Testing the harmonic approximation for a well with an algebraic tail in three dimensions

(a) A particle in three dimensions has H = −∇² + V with V = −36/(1 + r²) − 1/(1 + r²)² (ħ²/2m = 1). E₀ is its lowest energy. Let C be the estimate of E₀ from the harmonic approximation at the minimum of V. Prove or refute the claim E₀ ≥ C.
(b) E₀ is its lowest energy with angular momentum ℓ = 1. The rest is as in (a).
(c) E₀ is its lowest energy with angular momentum ℓ = 2. The rest is as in (a).

Bounds are rounded outwards (lower ones down, upper ones up), and in the proof C is rounded towards E₀. Gaps and percentages come from the rounded numbers as printed.

(a) The ground state has no node, so work among radial states. Here ∇²ψ = ψ″ + 2ψ′/r, with weight r². Put y = 1/(1 + r²) ∈ (0, 1], so that y′ = −2ry², r² = 1/y − 1 and V = −36y − y².

V is least at r = 0, where V ≈ −37 + 38r², a 3-dimensional oscillator. So C = −37 + 3√38 > −18.51.

The state ψ = y^a has ⟨yⁿ⁺¹⟩/⟨yⁿ⟩ = (4a + 2n − 3)/(2(2a + n)), and kinetic energy 3a(4a − 3)/(2(2a + 1)). So ⟨H⟩ = 3a(4a − 3)/(2(2a + 1)) − 9(4a − 3)/a − (4a − 1)(4a − 3)/(8a(2a + 1)), which has a minimum near a = 3.13, and a = 3 gives E₀ ≤ 81/14 − 27 − 33/56 = −1221/56 < −21.80. That is less than C, so the claim is false.

A valid lower bound. For real W(r), integrating ‖ψ′ + Wψ‖² by parts gives H = A†A + U, with A = d/dr + W and U = V + div W − W², where div W = W′ + 2W/r. As A†A ≥ 0, E₀ ≥ inf U, and a number lies under U if the difference can be written with no negative term. With W = r(ay + by²), U = (−a² + a − 36)y + (a² − 2ab + 2a − b − 1)y² + (2ab − b² + 4b)y³ + b²y⁴, and inf U is largest near a = 7.95 and b = −3.01. For W = r(129y/16 − 25y²/8),
  div W = 129y/16 + 77y²/4 − 25y³/2 and W² = 16641y/256 − 29541y²/256 + 1925y³/32 − 625y⁴/64
  U = −23793y/256 + 34213y²/256 − 2325y³/32 + 625y⁴/64
  U + 355/16 = (1 − y)[(y − 2/3)²(9575/192 − 625y/64) + 5/216 + 61y/768] ≥ 0
so E₀ ≥ −355/16 > −22.19.

So −22.19 ≤ E₀ ≤ −21.80, a gap of 2.6% of the zero-point energy (15.1). Numerically (uncertified) E₀ ≈ −21.926. On the same scale the lower bound misses it by 1.7%, and the upper by 0.83%. C ≈ −18.507 lies above the numerical E₀ by 23% of that scale.

(b) Writing ψ = rYf(r), with Y a spherical harmonic, makes f a radial function in 5 dimensions, with ∇²f = f″ + 4f′/r and weight r⁴.

V is least at r = 0, where V ≈ −37 + 38r², a 5-dimensional oscillator. So C = −37 + 5√38 > −6.18.

The state f = y^a has ⟨yⁿ⁺¹⟩/⟨yⁿ⟩ = (4a + 2n − 5)/(2(2a + n)), and kinetic energy 5a(4a − 5)/(2(2a + 1)). So ⟨H⟩ = 5a(4a − 5)/(2(2a + 1)) − 9(4a − 5)/a − (4a − 5)(4a − 3)/(8a(2a + 1)), which has a minimum near a = 3.15, and a = 3 gives E₀ ≤ 15/2 − 21 − 3/8 = −111/8 < −13.87. That is less than C, so the claim is false.

A valid lower bound. For real W(r), integrating ‖f′ + Wf‖² by parts gives H = A†A + U, with A = d/dr + W and U = V + div W − W², where div W = W′ + 4W/r. With W = r(ay + by² + ky³), U = (−a² + 3a − 36)y + (a² − 2ab + 2a + b − 1)y² + (2ab − 2ak − b² + 4b − k)y³ + (2ak + b² − 2bk + 6k)y⁴ + (2bk − k²)y⁵ + k²y⁶, and inf U is largest near a = 10.0, b = −9.86 and k = 4.62. For W = r(10y − 59y²/6 + 14y³/3),
  div W = 30y + 61y²/6 − 44y³ + 28y⁴ and W² = 100y − 890y²/3 + 13921y³/36 − 10145y⁴/36 + 1022y⁵/9 − 196y⁶/9
  U = −106y + 1835y²/6 − 15505y³/36 + 11153y⁴/36 − 1022y⁵/9 + 196y⁶/9
  U + 356/25 = (y − 3/4)²[(y − 1/2)²[(196/9)(y − 19/14)² + 7141/288] + (4489/96)(y − 59/134)²] + (1/8)(y − 5/16)² + 63/51200 ≥ 0
so E₀ ≥ −356/25 = −14.24.

So −14.24 ≤ E₀ ≤ −13.87, a gap of 2.6% of the binding energy. Numerically (uncertified) E₀ ≈ −14.127. On the same scale the lower bound misses it by 0.80%, and the upper by 1.8%. C ≈ −6.178 lies above the numerical E₀ by 56% of that scale.

(c) Writing ψ = r²Yf(r), with Y a spherical harmonic, makes f a radial function in 7 dimensions, with ∇²f = f″ + 6f′/r and weight r⁶.

V is least at r = 0, where V ≈ −37 + 38r², a 7-dimensional oscillator. So C = −37 + 7√38 > 6.15.

The state f = y^a has ⟨yⁿ⁺¹⟩/⟨yⁿ⟩ = (4a + 2n − 7)/(2(2a + n)), and kinetic energy 7a(4a − 7)/(2(2a + 1)). So ⟨H⟩ = 7a(4a − 7)/(2(2a + 1)) − 9(4a − 7)/a − (4a − 7)(4a − 5)/(8a(2a + 1)), which has a minimum near a = 3.17, and a = 3 gives E₀ ≤ 15/2 − 15 − 5/24 = −185/24 < −7.70. That is less than C, so the claim is false.

A valid lower bound. For real W(r), integrating ‖f′ + Wf‖² by parts gives H = A†A + U, with A = d/dr + W and U = V + div W − W², where div W = W′ + 6W/r. With W = r(ay + by² + ky³), U = (−a² + 5a − 36)y + (a² − 2ab + 2a + 3b − 1)y² + (2ab − 2ak − b² + 4b + k)y³ + (2ak + b² − 2bk + 6k)y⁴ + (2bk − k²)y⁵ + k²y⁶, and inf U is largest near a = 9.49, b = −11.1 and k = 6.52. For W = r(19y/2 − 45y²/4 + 27y³/4),
  div W = 95y/2 − 59y²/4 − 153y³/4 + 81y⁴/2 and W² = 361y/4 − 304y² + 7497y³/16 − 6507y⁴/16 + 3159y⁵/16 − 729y⁶/16
  U = −315y/4 + 1153y²/4 − 8109y³/16 + 7155y⁴/16 − 3159y⁵/16 + 729y⁶/16
  U + 8457/1024 = (y − 1/3)²[(y − 2/3)²[(729/16)(y − 7/6)² + 5483/64] + (337/16)(y − 566/1011)²] + (256/337)(y − 283/512)² ≥ 0
so E₀ ≥ −8457/1024 > −8.26.

So −8.26 ≤ E₀ ≤ −7.70, a gap of 6.9% of the binding energy. Numerically (uncertified) E₀ ≈ −8.097. On the same scale the lower bound misses it by 2.0%, and the upper by 4.9%. C ≈ 6.151 lies above the numerical E₀ by 176% of that scale.